Heat-bath dynamics of the paths of a 3-state Markov chain

A doubly infinite sequence of the letters a, b, c is a stationary Markov chain, whose transition matrix is [[3,1,1], [3,2,0], [3,0,2]]/5. At rate 1 each site is redrawn given all the others. Bound the generator's gap Δ in equilibrium.

All bounds are rounded outwards (lower ones down, upper ones up). The percentage width comes from the printed bounds, as does the percentage after “at least”, which is rounded down.

Minus the generator is H = Σhᵢ, with projectors hᵢ = 1 − (conditional average over site i). In each context, with a dot for that site, the odds of a:b:c are
3:1:1 in a·a
3:2:0 in a·b b·a
3:0:2 in a·c c·a
3:4:0 in b·b
3:0:4 in c·c
Elsewhere its value is forced.
The moves connect all fillings of 2 or more sites, so only constants are invariant.

Path coupling gives Δ ≥ κ if a one-site difference between two copies always heals faster, by κ, than it spreads. The same update rule extends to forbidden configurations, so the copies may pass through those. The difference heals at rate 1, and spreads at the total variation by which it shifts a neighbour's law. When the site beyond is a, b, c, that is:
difference | either side | worst total
a/b | 1/5, 6/35, 2/5 | 4/5
a/c | 1/5, 2/5, 6/35 | 4/5
b/c | 2/5, 4/7, 4/7 | 8/7
So κ = 1 − 8/7 = −1/7, which fails.

On 2 free sites (in parentheses) between fixed ones, the nonzero blocks of H are
a(aa,ab,ac,ba,bb,ca,cc)a: [[4,−1,−1,−1,0,−1,0], [−3,6,−1,0,−2,0,0], [−3,−1,6,0,0,0,−2], [−3,0,0,6,−2,−1,0], [0,−3,0,−3,6,0,0], [−3,0,0,−1,0,6,−2], [0,0,−3,0,0,−3,6]]/5, eigenvalues 0, 3/5, 1 (×2), 7/5, 2 (×2)
a(aa,ab,ba,bb,ca)b (and 3 more with this spectrum): [[28,−14,−7,0,−7], [−21,35,0,−14,0], [−21,0,48,−20,−7], [0,−21,−15,36,0], [−21,0,−7,0,28]]/35, characteristic polynomial x(x − 1)(x − 2)(35x² − 70x + 31), eigenvalues 0, (35 − 2√35)/35, 1, (35 + 2√35)/35, 2
b(aa,ab,ba,bb)b (and 1 more with this spectrum): [[28,−14,−14,0], [−21,41,0,−20], [−21,0,41,−20], [0,−15,−15,30]]/35, eigenvalues 0, 29/35, 41/35, 2
b(aa,ac,ba)c (and 1 more with this spectrum): [[4,−2,−2], [−3,3,0], [−3,0,3]]/5, eigenvalues 0, 3/5, 7/5

A short certificate, checked exactly, is M = {h₁,h₂} + ΣᵢΣ_P aᵢ(P) Pᵢ ≥ 0, where h = ΣP, with one projector P for each context:
context | a₁, a₂ | 1 − Σa
a·a, a·b, a·c, b·a, c·a | 2/5, 2/5 | 1/5
b·b, c·c | 1/2, 3/10 | 1/5
The anticommutators have total weight 1 at distance 1, as in H², and farther terms commute and have products ≥ 0. So the translates of M add up to at most H² − (1/5)H, and Δ ≥ 1/5.

The transfer matrix on a, b, c is [[3,1,1], [3,2,0], [3,0,2]]/5. From x(5x − 2)(x − 1) = 0 its top eigenvalue is 1, with left vector (3, 1, 1) and right (1, 1, 1). So P(aa) = 9/25, P(ab) = 3/25, P(ac) = 3/25, P(ba) = 3/25, P(bb) = 2/25, P(ca) = 3/25, P(cc) = 2/25.

Upper bounds. A test function Σₓe^(ikx)uₓ gives Δ ≤ f/S, its Dirichlet form over its variance, per site. Below, [w] is 1 where the string w occurs and 0 elsewhere. For u = [b] − [c] at k = 0, f sums probability × rate × |change|² over one direction of each move that contributes: a(b→a) 3/25 × 3/5 × 1; a(c→a) 3/25 × 3/5 × 1; a(c→b)a 9/125 × 1/5 × 4; b(b→a)a 6/125 × 3/5 × 1; b(b→a)b 4/125 × 3/7 × 1; c(c→a)a 6/125 × 3/5 × 1; c(c→a)c 4/125 × 3/7 × 1. S is the Fourier sum of the covariances at all distances. The best few distinct bounds from each length of string, with k the best multiple of π/2 or π/3 for each u:
u | mean | covariance at distance 0, 1, … | k | S | f | Δ ≤
[a] | 3/5 | 6/25, 0, 0 | 0 | 6/25 | 1002/4375 | 167/175
[b] | 1/5 | 4/25, 1/25, 2/125 | 0 | 22/75 | 564/4375 | 0.440
[a] − [b] | 2/5 | 16/25, 1/25, 2/125 | 0 | 58/75 | 2568/4375 | 0.760
[b] − [c] | 0 | 2/5, 4/25, 8/125 | 0 | 14/15 | 1254/4375 | 0.308
[ab] | 3/25 | 66/625, −9/625, 0 | 0 | 48/625 | 312/4375 | 13/14
[bb] | 2/25 | 46/625, 16/625, 4/625 | 0 | 274/1875 | 492/4375 | 738/959
[abb] | 6/125 | 714/15625, −36/15625, −36/15625 | 0 | 114/3125 | 912/21875 | 8/7
[bbb] | 4/125 | 484/15625, 184/15625, 64/15625 | 0 | 124/1875 | 324/4375 | 243/217
Optimizing u on 2, 3, 4, 5, 6 sites (4, 10, 24, 58, 140 parameters, 0.1 s) gives Δ ≤ 0.3067, 0.30424, 0.30408, 0.30407, 0.30407 at k = 0.

Lower bounds. Let εₘ be the least nonzero level of m consecutive terms with the worst fixed boundary. Terms more than 1 apart commute, so their products are ≥ 0, and ‖h‖ ≤ 1. Squaring the block and adding its translates, as Knabe did, then gives Δ ≥ (mεₘ − 1)/(m − 1). Gosset and Mozgunov's weights j(m + 1 − j) on the terms give (28/27)(ε₆ − 3/28) at m = 6. More flexibly, a semidefinite program makes Σᵢⱼhᵢhⱼ/(m − |i − j|) − γΣhᵢ/m + Y⊗1 − 1⊗Y ≥ 0 on the block, where Y acts on the excited states of m − 1 terms, within each class of strings that they connect. Over all translates Y cancels and only distant products are missing, so H² ≥ γH and Δ ≥ γ.
m | largest matrix | εₘ ≥ | that boundary | Knabe | Gosset–Mozgunov | unknowns in Y | γ | seconds
2 | 7 | 3/5 | a…a | 1/5 | 1/5 | 9 | 0.200 | 0.04
3 | 17 | 0.4704 | a…a | 0.2056 | 0.236 | 79 | 0.285 | 0.07
4 | 41 | 0.4123 | a…a | 0.2164 | 0.252 | 528 | 0.3013 | 0.2
5 | 99 | 0.3807 | a…a | 0.225 | 0.260 | 3244 | 0.30359 | 9
6 | 239 | 0.3614 | a…a | 0.233 | 0.263 | – | not run | 0.08

What mattered at m = 4. Each version of that inequality is limited by a worst block state (uncertified), whose products at distance 0, 1, … add up to about the best γ, in units of its energy. With Y = 0 it has 14, 36, 36, 14% of its energy on successive terms, whereas Y forces equal shares.
version | % of its energy in the leading contexts | products by distance | γ
Y = 0 | a·a: 58.7, a·b: 8.8, a·c: 8.8, b·a: 8.8, the rest: 14.9 | 1.000, −0.788, 0.007, 0.0001 | 0.219
no products beyond distance 1 | a·a: 58, a·b: 9, a·c: 9, b·a: 9, the rest: 15 | 1.000, −0.731 | 0.268
full | a·a: 53, a·b: 10, a·c: 10, b·a: 10, the rest: 17 | 1.000, −0.704, 0.005, 0.0001 | 0.3013

So 0.30359 ≤ Δ ≤ 0.30407, a width of 0.16% of the upper bound. The level ε₆ exceeds Δ by at least 18%.